Rotational levels of ⁹Be³²S⁻ up to J = 60

For the ²Σ⁺ state of ⁹Be³²S⁻, with electron spin ignored, let ρ = r/(1.833 Å) > 0 be the scaled bond length and z = 1 − 1/ρ. At rotational quantum number J, in cm⁻¹,

H_J = 0.7137(−d²/dρ² + J(J + 1)/ρ²) + V, V = 264200z² − 185000z³ − 369000z⁴ − 238000z⁵ + 4800000z⁶.

The constant B = 0.7137 belongs to the reduced mass 7.0305 u. V was fitted to CCSD(T)/def2-TZVPPD energies from 1.56 to 2.25 Å (rms error 5 cm⁻¹ about its unrounded minimum) and made to keep a single well outside that range; the rounded numbers define H_J.

Bound the lowest eigenvalue E(J) for J ≤ 60, and the rotational constant B₀ = 0.7137⟨1/ρ²⟩ of the J = 0 state. All claims are about this model, not about experiment.

Bounds, including the coefficients of linear ones, the range of B₀'s percentage change and any figure marked "at least", are rounded outwards (lower ones down, upper ones up). Gaps and percentages come from the printed numbers.

By Sturm's theorem V ≥ 208070(z − 0.0003)² − 0.09 for all z < 1. The right side is Kratzer's potential, 208070/ρ² − 416015.2/ρ + 207945.1. Its 1/ρ² term joins the centrifugal one, leaving a Coulomb problem at any J. With g = 208070/0.7137 = 291537.060 and n = ½ + √(g + (J + ½)²),

E(J) ≥ 208070·0.9997²·(1 − g/n²) − 0.09.

At J = 0, n = 540.441951 and E ≥ 384.6; at J = 60, n = 543.820633 and E ≥ 2955.7. The curve 207000z², also under V and with its own g = 290037.831, gives a lower bound β on the next level when n is raised by 1.

Trial functions ρ^p exp(−bρ) have rational moments. For J = 0 take p = 606.5 and b = 605, so that (1213 − k)⟨zᵏ⁺¹⟩ = (3 − 2k)⟨zᵏ⟩ + k⟨zᵏ⁻¹⟩ and ⟨z⟩ = 0.00247, ⟨z²⟩ = 0.000827123, ⟨z³⟩ = 3.40×10⁻⁶, ⟨z⁴⟩ = 2.04×10⁻⁶, ⟨z⁵⟩ = 2.81×10⁻⁹ and ⟨z⁶⟩ = 8.44×10⁻⁹. The kinetic energy is 0.7137·605²/1212 = 215.538 and ⟨V⟩ = 218.526 − 0.629 − 0.754 − 0.001 + 0.040. The sum ε, rounded up below, is an upper bound, and with the variance σ² Temple's lower bound is ε − σ²/(β − ε).

J | Kratzer's bound | p | b | ε | σ² | β | Temple's bound
0 | 384.6 | 606.5 | 605 | 432.73 | 117 | 1148.4 | 432.55
15 | 555.2 | 606.9 | 605 | 603.18 | 116 | 1318.1 | 603.01
30 | 1044.0 | 606.06 | 603 | 1092.00 | 118 | 1804.5 | 1091.83
45 | 1846.6 | 604.9 | 600 | 1895.59 | 122 | 2603.1 | 1895.41
60 | 2955.7 | 603.5 | 596 | 3008.03 | 126 | 3706.6 | 3007.84

At J = 60 the gap between the bounds, relative to the rotational energy 2575, is 2.0% with Kratzer's curve (200 ms) and 0.0074% with Temple's (60 ms, given β). Mixing in the powers ρ^(p−2) to ρ^(p+2) gives [3007.978046, 3007.978085], or 1.5×10⁻⁶% (3 ms, given β, p and b), and with ρ^(p−4) to ρ^(p+4) the gap is 3.9×10⁻⁸% (6 ms). Those nine functions give 432.675135 ≤ E(0) ≤ 432.675136, 603.130823 ≤ E(15) ≤ 603.130824, 1091.950585 ≤ E(30) ≤ 1091.950586, 1895.539641 ≤ E(45) ≤ 1895.539642 and 3007.978078 ≤ E(60) ≤ 3007.978079.

H_J is linear in λ = J(J + 1), so E is a minimum of linear functions and concave in λ. It lies above the chord from λ = 0 to 3660, and below the line given by the J = 0 trial function, whose ⟨1/ρ²⟩ is 1210²/(1213·1212). For all 61 values of J at once,

432.675 + 0.703634λ ≤ E(J) ≤ 432.73 + 0.710761λ.

At J = 30 (λ = 930) this reads 1087.05462 ≤ E ≤ 1093.73773. The chord loses 4.9 there, against 48 for Kratzer's curve.

B₀ is the slope at λ = 0, so it lies between the slopes of the chords on either side. The operator is just as well defined for the unphysical λ = ±¼. Thirteen functions give E ≥ 432.49746157 at λ = −¼, E ≤ 432.67513576 at 0 and E ≥ 432.85280970 at ¼, so 0.7106957 ≤ B₀ ≤ 0.7106968. Zero-point motion thus changes the rotational constant of ⁹Be³²S⁻ by −0.4210% to −0.4207%. Dunham's first-order estimate, with ω = 2√(0.7137·264200) and a₁ = −185000/264200 − 2, is B + 3B²(1 + a₁)/ω = 0.7107084, too high by at least 1.1×10⁻⁵.

Concavity also makes the rigid rotor E(0) + B₀λ an upper bound. Its certified excess, beside the usual centrifugal estimate (0.7137²/264200)λ², is:

J | excess | estimate
15 | [0.11127, 0.11155] | 0.111051
30 | [1.6715, 1.6726] | 1.66749
45 | [8.2755, 8.2779] | 8.2611
60 | [25.8433, 25.8474] | 25.8262

At J = 60 the estimate is too low by at least 0.017.

Gaps and ratios use the printed bounds unless stated. Intermediate decimals and uncertified values are each rounded from full precision.